The magnetization curve of the spin-(½, 1) Heisenberg two-leg ladder

Each cell n ∈ ℤ has spins aₙ and bₙ of lengths ½ and 1 (ħ = 1), and

H = H₀ − h Sᶻ_total, with H₀ = Σₙ [aₙ·aₙ₊₁ + bₙ·bₙ₊₁ + 2 aₙ·bₙ].

Bound M, the ground state's Sᶻ per cell, for h ≥ 0.

Bounds on energies, M and h are rounded outwards (lower ones down, upper ones up). Widths come from the printed bounds.

Let e(h) be the ground-state energy per cell. At h = 3.5, the translates of

K = 0.5 a₁·a₂ + 0.5 a₂·a₃ + 0.5 b₁·b₂ + 0.5 b₂·b₃ + 0.4 a₁·b₁ + 1.2 a₂·b₂ + 0.4 a₃·b₃ − 0.7 aᶻ₁ − 2.1 aᶻ₂ − 0.7 aᶻ₃ − 0.8 bᶻ₁ − 1.9 bᶻ₂ − 0.8 bᶻ₃

add up to H. The lowest sectors of K begin at −3.912 for total Sᶻ = ½ (48 states), −4.2742 for 3/2 (35), −4.273 for 5/2 (18) and −3.936 for 7/2 (6). So e(3.5) ≥ −4.275.

Below, L ≤ e comes in the same way from clusters of up to nine spins, with optimized weights. These are separate certificates, which are not printed, and L(3.5) = −4.221 improves on the bound from K. A matrix-product state with ⟨H₀⟩ ≤ ε and magnetization m (both rounded safely) gives e ≤ U = ε − hm, rounded up. Reversing all spins shows that M ≥ 0 for h > 0. A ground state at h is a trial state at h′, so (h′ − h)M ≤ U(h) − L(h′), and the best h′ on each side gives the last column. A cluster certificate proves M = 1.5 for h > 6.001.

h | ε | m | U | L | proved M
0 | −3.1312 | 0 | −3.1312 | −3.19 | within ±0.12
0.5 | −3.1188 | 0.0457 | −3.1416 | −3.205 | 0 to 0.20
1 | −3.0625 | 0.1192 | −3.1817 | −3.25 | 0 to 0.29
1.5 | −2.9378 | 0.2183 | −3.2652 | −3.337 | 0.06 to 0.40
2 | −2.7364 | 0.3331 | −3.4026 | −3.464 | 0.15 to 0.51
2.5 | −2.4594 | 0.4561 | −3.5996 | −3.661 | 0.27 to 0.62
3 | −2.155 | 0.5665 | −3.8545 | −3.909 | 0.39 to 0.74
3.5 | −1.7366 | 0.6952 | −4.1698 | −4.221 | 0.52 to 0.86
4 | −1.2487 | 0.8253 | −4.5499 | −4.598 | 0.65 to 0.97
4.5 | −0.6898 | 0.9568 | −4.9954 | −5.033 | 0.79 to 1.11
5 | −0.0574 | 1.0899 | −5.5069 | −5.546 | 0.94 to 1.21
5.5 | 0.6873 | 1.2316 | −6.0865 | −6.109 | 1.08 to 1.33
6 | 2.25001 | 1.5 | −6.74999 | −6.75001 | 1.28 to 1.5
6.5 | 2.25 | 1.5 | −7.5 | −7.5 | 1.5

The trial magnetization rises at every step of this grid until it saturates.

At h = 3, the rows 2 and 3.5 give (−3.464 + 3.8545)/1 ≤ M ≤ (−3.8545 + 4.221)/0.5. That interval depends on the cluster (a run of sites in the order a₁, b₁, a₂, …) as follows. The row a₁…b₃ beats the −4.275 of K on the same cluster, because K has simple weights in place of the optimal ones.

best of up to three clusters of each length, by the sum of both L | L(2) | L(3.5) | M(3) | width, as a part of saturation | time
a₁…b₂ | −3.75001 | −4.50001 | 0.10 to 1.30 | 80% | 0.07 s
b₁…b₃ | −3.637 | −4.354 | 0.21 to 1.00 | 53% | 0.2 s
a₁…b₃ | −3.538 | −4.271 | 0.31 to 0.84 | 35% | 0.3 s
b₁…b₄ | −3.508 | −4.261 | 0.34 to 0.82 | 32% | 0.9 s
a₁…b₄ | −3.485 | −4.235 | 0.36 to 0.77 | 27% | 1 s
first table (up to 9 spins) | −3.464 | −4.221 | 0.39 to 0.74 | 23% | 6 s

The rounded table can't prove an exactly flat plateau, but it limits how wide one can be. A state of magnetization M has ⟨H₀⟩ ≥ L + hM for every row of the first table. To be a ground state it must lie at or below every trial energy, which is possible only between the fields listed here for chosen values of M.

M | ⟨H₀⟩ ≥ | lowest h | highest h
0 | −3.19 | 0 | (−3.0625 + 3.19)/0.1192 ≤ 1.07
1/2 | −2.409 | (−2.409 + 2.7364)/(0.5 − 0.3331) ≥ 1.96 | (−1.7366 + 2.409)/(0.6952 − 0.5) ≤ 3.45
1 | −0.533 | (−0.533 + 1.2487)/(1 − 0.8253) ≥ 4.09 | (0.6873 + 0.533)/(1.2316 − 1) ≤ 5.27